Two protons and four neutrons in the 0g9/2 shell with a delta force: bounds on the lowest I = 1, T = 1 level

Two protons and four neutrons occupy one j = 9/2 orbit, a finite basis of 20 states, as in the simplest model of ⁸⁶Mo on a ⁸⁰Zr core. In MeV,
H = −2 n₀ − 2.06 n₁ − 0.48 n₂ − 0.9 n₃ − 0.25 n₄ − 0.73 n₅ − 0.15 n₆ − 0.8 n₇ − 0.08 n₈ − 1.45 n₉,
where n_J counts the pairs of angular momentum J = 0, …, 9 (isospin 1 for even J, 0 for odd). The pair energies are those of an attractive contact force whose spin-triplet strength is 2 times its singlet strength, scaled and rounded. Bound E, the lowest of the ten levels with total spin I = 1 and isospin T = 1.

Bounds are rounded outwards (lower ones down, upper ones up), and the certificate's collected terms down. Gaps and percentages come from the printed numbers.

⟨H⟩ depends only on the mean n_J ≥ 0, so minimizing it under any conditions that every state obeys bounds E from below. There are 6·5/2 = 15 pairs, so E ≥ 15·(−2.06) = −30.9. Written as a sum over pairs, T² fixes Y = n₀ + n₂ + n₄ + n₆ + n₈ at T(T + 1)/2 + 3·6·4/8 = 10. Likewise I² fixes X = 2 n₁ + 6 n₂ + 12 n₃ + 20 n₄ + 30 n₅ + 42 n₆ + 56 n₇ + 72 n₈ + 90 n₉ at I(I + 1) + 6·4·j(j + 1) = 2 + 594 = 596. These sum rules give −23.357, at n₀ = 287/36, n₈ = 73/36 and n₉ = 5.

The square of the rank-k multipole operator (k = 2, …, 9) can't be negative. Recoupled into pairs, it is G_k = 6 + 2 Σ R_k(J) n_J ≥ 0, with R_k(J) = −10(−1)^J{9/2 9/2 J; 9/2 9/2 k} (a 6j symbol). The isovector one (k ≥ 1) is G′_k = 18 + 2 (Σ_(J even) − 3 Σ_(J odd)) R_k(J) n_J ≥ 0. The SO(5) quasi-spin Casimir gives n₀ = [(6 − v)(20 − v)/4 + t(t + 1) − 2]/10 at seniority v and reduced isospin t. State counting allows (v, t) = (4, 1) and (6, 1), with n₀ = 4/5 and 0, so n₀ ≤ 4/5.

Of these 18 inequalities the minimum violates eight. Each step imposes the violated one that raises the bound most. Only the closest runners-up are named, and bounds come from the unrounded minima.
1. Imposing n₀ ≤ 4/5 gives E ≥ −13.100, at n₀ = 4/5, n₁ = 5, n₂ ≈ 1.16 and n₈ ≈ 8.04. In its place, G₅ (which was −10) would give −17.532, G₇ (which was −10) would give −18.506 and G₉ (which was −9.9) would give −19.124.
2. G₃ = 6 − (6006 n₀ + 4550 n₁ + 2093 n₂ − 555 n₃ − 2429 n₄ − 2709 n₅ − 1120 n₆ + 1568 n₇ + 2940 n₈ − 1764 n₉)/3003 is −11.9 there. Imposing G₃ ≥ 0 gives E ≥ −12.733, at n₀ = 4/5, n₁ ≈ 0.217, n₂ ≈ 7.54, n₈ ≈ 1.66 and n₉ ≈ 4.78. In its place, G′₉ (which was −9.4) would give −12.891, G′₂ (which was −8.2) would give −12.951 and G′₄ (which was −5.2) would give −13.000.
3. G′₁ = 18 − (198 n₀ − 570 n₁ + 174 n₂ − 450 n₃ + 118 n₄ − 234 n₅ + 30 n₆ + 78 n₇ − 90 n₈ + 486 n₉)/99 is −17.6 there. Imposing G′₁ ≥ 0 gives E ≥ −12.548, at n₀ = 4/5, n₁ ≈ 1.45, n₂ ≈ 4.75, n₆ ≈ 2.50, n₈ ≈ 1.95 and n₉ ≈ 3.55. In its place, G₉ (which was −3.5) would give −12.605.
Now all 18 hold. For a certificate, subtract the conditions with rounded multipliers, collect terms, and give all 15 pairs the lowest coefficient:
H ≥ H − 1.362 (4/5 − n₀) − 0.09137 G₃ − 0.01053 G′₁ − 1.56 (Y − 10) − 0.006025 (X − 596)
≥ 17.36354 − 1.99420 n₀ − 1.99424 n₁ − 1.99397 n₂ − 1.03706 n₃ − 1.99186 n₄ − 1.01807 n₅ − 1.99394 n₆ − 1.08140 n₇ − 1.99392 n₈ − 1.99423 n₉
≥ 17.36354 − 15·1.99424 ≥ −12.551. The unrounded certificate, which isn't printed, proves the stronger −12.548.
Leaving out one group at a time, the linear program falls to −14.754 without seniority, to −12.891 without the odd-rank G_k and to −12.605 without the G′_k, and can spare the even-rank G_k.

Trial states in this sector bound E from above. One of greatest G₂, with n_J ≈ 0.62, 0.57, 2.87, 0.91, 2.67, 0.49, 0.81, 0.78, 3.03, 2.26, gives E ≤ −9.889. The best I = 1, T = 1 vector in 594 determinants (0.1 s), with n_J ≈ 0.66, 0.60, 2.88, 0.79, 2.52, 0.58, 0.94, 0.83, 3.00, 2.21, gives E ≤ −9.952. The best vector's excess of 2.599 MeV over −12.551 comes from the certificate's terms (multiplier times value in the unrounded state), led by 0.95718·0.788 for n₃ (29%), 0.91284·0.825 for n₇ (29%), 0.97617·0.577 for n₅ (22%), 0.09137·2.74 for G₃ (10%) and 1.362·0.135 for (4/5 − n₀) (7%).

For O of the form a†a†a† (T1) or a†a†a (T2), the three-body terms of O†O + OO† ≥ 0 cancel, which leaves 49 matrix conditions on the n_J, of size ≤ 10. Step 3 violates 15, above all T2 at rank 15/2 and isospin 1/2. That one implies 20 n₀ − 23 n₁ − 46 n₂ + 18 n₃ + 81 n₄ + 48 n₅ − 4 n₆ + 26 n₇ − 2 n₈ + 35 n₉ ≥ 0, where step 3 has −126, and this cut alone gives −12.545. With all 49, a minimum (uncertified) has n_J ≈ 0.80, 1.55, 3.17, 0.16, 1.98, 0.36, 1.11, 0.00, 2.94, 2.92.
conditions | E ≥ | gap | time
sum rules | −23.357 | 588% | <1 ms
linear program | −12.548 | 114% | 3 ms
+ T1 | −12.548 | 114% | 30 ms
+ T2 | −11.867 | 84% | 90 ms
Gaps to the upper bound are shares of the 2.279 MeV of binding below −7.673, the mean energy of all T = 1 states. So −11.867 ≤ E ≤ −9.952 MeV, with the lower bound from the T2 row, whose own certificate isn't printed.

Nearby spins have these numbers of levels, two lower bounds and upper bound.
I | levels | linear program | + T1, T2 | E ≤
0 | 9 | −14.775 | −13.220 | −12.985
1 | 10 | −12.548 | −11.867 | −9.952
2 | 27 | −13.886 | −13.098 | −11.901
3 | 26 | −13.032 | −12.420 | −10.121
4 | 39 | −13.802 | −12.978 | −11.303
5 | 35 | −12.924 | −12.302 | −10.396
6 | 44 | −13.669 | −12.781 | −11.108
7 | 37 | −12.767 | −12.119 | −10.487
The lowest T = 1 level lies at or below −12.985. Run on all 21 possible spins, listed or not, the linear program leaves I = 0, 2, 3, 4, 6 or 8 for it, the least bound among the rest being −12.924 at I = 5. Adding T1 and T2 leaves I = 0 or 2, the least bound among the rest being −12.978 at I = 4.